Sharing out the kinetic energy in He₂H₈¹¹⁺ as an eclipsed square dumbbell

Nucleus 1 (charge 2) is at (0,0,0.24); nucleus 2 (charge 2) is at (0,0,−0.24); nuclei 3–6 (charge 1) are at height z = 0.48, 0.42 from the z axis, at azimuths 0°, 90°, 180° and 270°; nuclei 7–10 (charge 1) are at height z = −0.48, 0.42 from the z axis, at azimuths 0°, 90°, 180° and 270°. They are held fixed. An electron in ℝ³, at distances r₁, …, r₁₀ from them, has H = −½Δ − 2/r₁ − 2/r₂ − 1/r₃ − … − 1/r₁₀ in atomic units. How well do fragments of fewer than 10 nuclei bound its ground energy E from below?

Bounds are rounded outwards (lower ones down, upper ones up). Gaps, and the percentages of them closed, come from the printed bounds.

The point group D₄h makes the sites within {1,2} and {3–10} equivalent. The distances are
site | to 1,2 | to 3–10
1 | 0.48 | 0.484 (×4), 0.834 (×4)
3 | 0.484, 0.834 | 0.594 (×2), 0.84, 0.96, 1.13 (×2), 1.28

If H is an average of Hamiltonians with charges on fewer sites, E is at least the average of their ground energies, since H's ground state is a trial state for each of these fragments. If each fragment's weight is shared among its images under D₄h, it's enough to match the total charges 4 on {1,2} and 8 on {3–10}. Single atoms do best with charge 12 each and the weights 1/3 and 2/3, which gives E ≥ −72. For more sites, a search with linear programs picks weights, and charges in steps of 0.5. Beyond pairs it skips some sets of sites, favouring the most spread out. Pairs are certified in spheroidal coordinates, larger fragments by Birman–Schwinger.

With nearest-neighbour pairs:
−½Δ − 4/r₁ − 8/r₃ (sites 0.484 apart) ≥ −40.49, weight 1
Its images average to H, so E ≥ −40.49.

With all pairs:
−½Δ − 6/r₁ − 6/r₇ (sites 0.834 apart) ≥ −26.08, weight 2/3
−½Δ − 6/r₃ − 6/r₉ (sites 1.28 apart) ≥ −22.83, weight 1/3
The charges add up: (2/3)(6) = 4 on {1,2}; (2/3)(6) + (1/3)(12) = 8 on {3–10}. So E ≥ −(2/3)(26.08) − (1/3)(22.83) ≥ −25.00.

With triples:
−½Δ − 4/r₁ − 4/r₇ − 4/r₉ (sites 0.834, 0.834, 0.84 apart) ≥ −19.75, weight 1
Its images average to H, so E ≥ −19.75.

With quadruples:
−½Δ − 2.5/r₁ − 3/r₂ − 3.5/r₃ − 3/r₉ (sites 0.48, 0.484, 0.834, 0.834, 0.484, 1.28 apart) ≥ −20.69, weight 2/5
−½Δ − 3/r₁ − 2.5/r₃ − 3/r₈ − 3.5/r₁₀ (sites 0.484, 0.834, 0.834, 1.13, 1.13, 0.84 apart) ≥ −18.01, weight 3/5
The charges add up: (2/5)(5.5) + (3/5)(3) = 4 on {1,2}; (2/5)(6.5) + (3/5)(9) = 8 on {3–10}. So E ≥ −(2/5)(20.69) − (3/5)(18.01) ≥ −19.09.

All 10 nuclei together, with 17 Sturmian shells each, give −18.1569 ≤ E ≤ −18.1522 in 2.2 s. Gaps are measured from −18.1522.
fragments | site sets tried | lower | gap/(−E) | previous gap closed | added time
atoms | 2 | −72 | 297% | – | –
nearest-neighbour pairs | 2 | −40.49 | 123% | 59% | 0.4 s
all pairs | 8 | −25.00 | 38% | 69% | 0.4 s
triples | 7 | −19.75 | 8.8% | 77% | 5.5 s
quadruples | 10 | −19.09 | 5.2% | 41% | 17 s

By weight, the chosen pairs are 0.983 apart, against 0.825 over all 45 pairs. Searching again without one pair and its equivalents takes −25.00 to −26.37 for {1,7} and −25.24 for {3,9}. The pair bound lets each fragment choose its own state, with these uncertified moments:
state | ⟨−½Δ⟩ | ⟨1/r⟩ at 1,2 | ⟨1/r⟩ at 3–10
{1,7}, charges 6, 6 | 15.9 | 3.50 | 3.50
{3,9}, charges 6, 6 | 17.4 | – | 3.35
all 10 | 5.2 | 2.73 | 1.56
On average they pay 16.4 of kinetic energy for 41.4 of attraction, where the real state pays 5.2 for 23.4.